Enclosing the natural occupation numbers of NH₂BHNHBH₂

B₂H₆N₂ is the planar all-trans zigzag NH₂–BH–NH–BH₂, numbered 1 to 4 in that order. Its chain bonds lie in the yz plane at ±30° to +y, with the even atoms towards +z, and all its angles are 120°. It has N1–B2 = 1.41, B2–N3 = 1.45, N3–B4 = 1.41, N–H = 1.01 and B–H = 1.19 Å. Ĥ is the Coulomb Hamiltonian of 4 π electrons (26 more are frozen) in 4 orbitals: π₁² π₂² of Hartree–Fock (RHF) in cc-pVDZ, and the 2 virtual π combinations closest to the STO-3G space. Its rounded integrals define a finite-basis problem, not the continuum one. Energies are in mEh, with totals counted from E(RHF) = −161.883 Eh. The Fock levels are π₁ −473 (44% on N3), π₂ −398 (57% on N1), π₃ 255 (65% on B4) and π₄ 366 (53% on B2). Percentages are uncertified weights of orbitals on atoms and, below, of vectors in excitations i → a of the RHF determinant (only the largest are listed).

ψ is the lowest of 20 ¹A′ states (in Cs), and n₁ ≥ … ≥ n₄ are the eigenvalues of its spin-summed one-electron density matrix. Given sharp floors L under its energy and β under the next level, bound them from the energies E and occupations of trial states φ: the normalized Møller–Plesset wavefunctions through a given order. Bounds are rounded outwards. Widths are taken from the printed bounds; other table entries, intermediate steps and diagnostics use unrounded values.

As an exception, sums of occupations come from their rounded bounds. The margin (±) from Weyl's inequality is rounded up.

The second ¹A′ level (80% π₂ → π₃), rounded down, is β = 366. A verified Cholesky factorization of Ĥ − β plus a rank-one term proves that only ψ lies below it (this step needs the whole matrix, and is not timed below). A converged Temple bound gives L ≈ −10.227. By Eckart, the angle between φ and ψ has sin²θ ≤ (E − L)/(β − L). Half of any orbital's occupation is a probability, sin²α, and no measurement separates two states by more than their angle, so α moves by at most θ. By min–max this holds for each n_k.

Order 2 lies 0.25121 above L, so θ ≤ arcsin √(0.25121/376.227) ≈ 0.02585. Its n₃ = 0.00941 has α = 0.0686, so ψ's lies between 2 sin²(0.0686 − θ) and 2 sin²(0.0686 + θ), in [0.003, 0.018]. Its n₂ = 1.99091 has α = 1.5033, so ψ's lies between 2 sin²(1.5033 − θ) and 2 sin²(1.5033 + θ), in [1.982, 1.997]. Weyl's inequality with the trace distance gives only n₃ = 0.0094 ± 0.0517, which does not even prove it positive. The last column divides by the uncertified true n₃ = 0.0121.
φ | dimension | ms to find φ | E − L | θ ≤ | true θ (uncertified) | n₂ of φ | of ψ | n₃ of φ | of ψ | width/n₃
RHF | 1 | <0.1 | 10.2 | 0.166 | 0.10 | 2 | [1.945, 2] | 0 | [0, 0.055] | 4.5
order 1 | 15 | <0.1 | 1.14 | 0.0550 | 0.045 | 1.9939 | [1.975, 2] | 0.0061 | [0, 0.025] | 2.1
order 2 | 20 | <0.1 | 0.251 | 0.0259 | 0.022 | 1.9909 | [1.982, 1.997] | 0.0094 | [0.003, 0.018] | 1.2
order 3 | 20 | <0.1 | 0.0598 | 0.0127 | 0.011 | 1.9896 | [1.9856, 1.9930] | 0.0109 | [0.0074, 0.0149] | 0.62
order 4 | 20 | 0.1 | 0.0148 | 0.00628 | 0.0055 | 1.9890 | [1.9870, 1.9908] | 0.0115 | [0.0097, 0.0136] | 0.32
order 6 | 20 | 0.1 | 0.000956 | 0.00160 | 0.0014 | 1.9885 | [1.98803, 1.98901] | 0.0120 | [0.01151, 0.01250] | 0.082
order 8 | 20 | 0.2 | 6.17×10⁻⁵ | 0.000406 | 0.00035 | 1.9884 | [1.98830, 1.98855] | 0.0121 | [0.01197, 0.01223] | 0.021

With order 8's θ ≤ 0.000406:
occupation | φ's natural orbital | in φ | α | in ψ
n₁ | 57% π₂ | 1.99306 | 1.51186 | [1.99296, 1.99316]
n₂ | 57% π₁ | 1.98842 | 1.49465 | [1.98830, 1.98855]
n₃ | 96% π₄ | 0.01210 | 0.07786 | [0.01197, 0.01223]
n₄ | 96% π₃ | 0.00642 | 0.05667 | [0.00632, 0.00651]

The weak occupations, from n₃ on, add up to [0.01829, 0.01874], while 4 less the others gives [0.01829, 0.01874]. Provably none lies between 0.02 and 1.98, a common rule for choosing active orbitals. Lowering L by 0.1 would widen n₃ to [0.007, 0.018], by 1 to [0.001, 0.034] and by 10 to [0, 0.113].

Varying N1–B2, with new orbitals, order 8 gives:
N1–B2 | E − L | β − L | θ ≤ | n₂ of φ | of ψ | n₃ of φ | of ψ
1.20 Å | 5.23×10⁻⁵ | 398 | 0.000363 | 1.9882 (π₂) | [1.98806, 1.98830] | 0.0128 (π₄) | [0.01270, 0.01294]
1.41 Å | 6.17×10⁻⁵ | 376 | 0.000406 | 1.9884 (π₁) | [1.98830, 1.98855] | 0.0121 (π₄) | [0.01197, 0.01223]
1.60 Å | 5.02×10⁻⁵ | 351 | 0.000379 | 1.9883 (π₁) | [1.98815, 1.98839] | 0.0115 (π₄) | [0.01140, 0.01164]
1.70 Å | 3.99×10⁻⁵ | 338 | 0.000344 | 1.9881 (π₁) | [1.98803, 1.98825] | 0.0113 (π₄) | [0.01122, 0.01144]

So n₃ falls at each step up to 1.60 Å.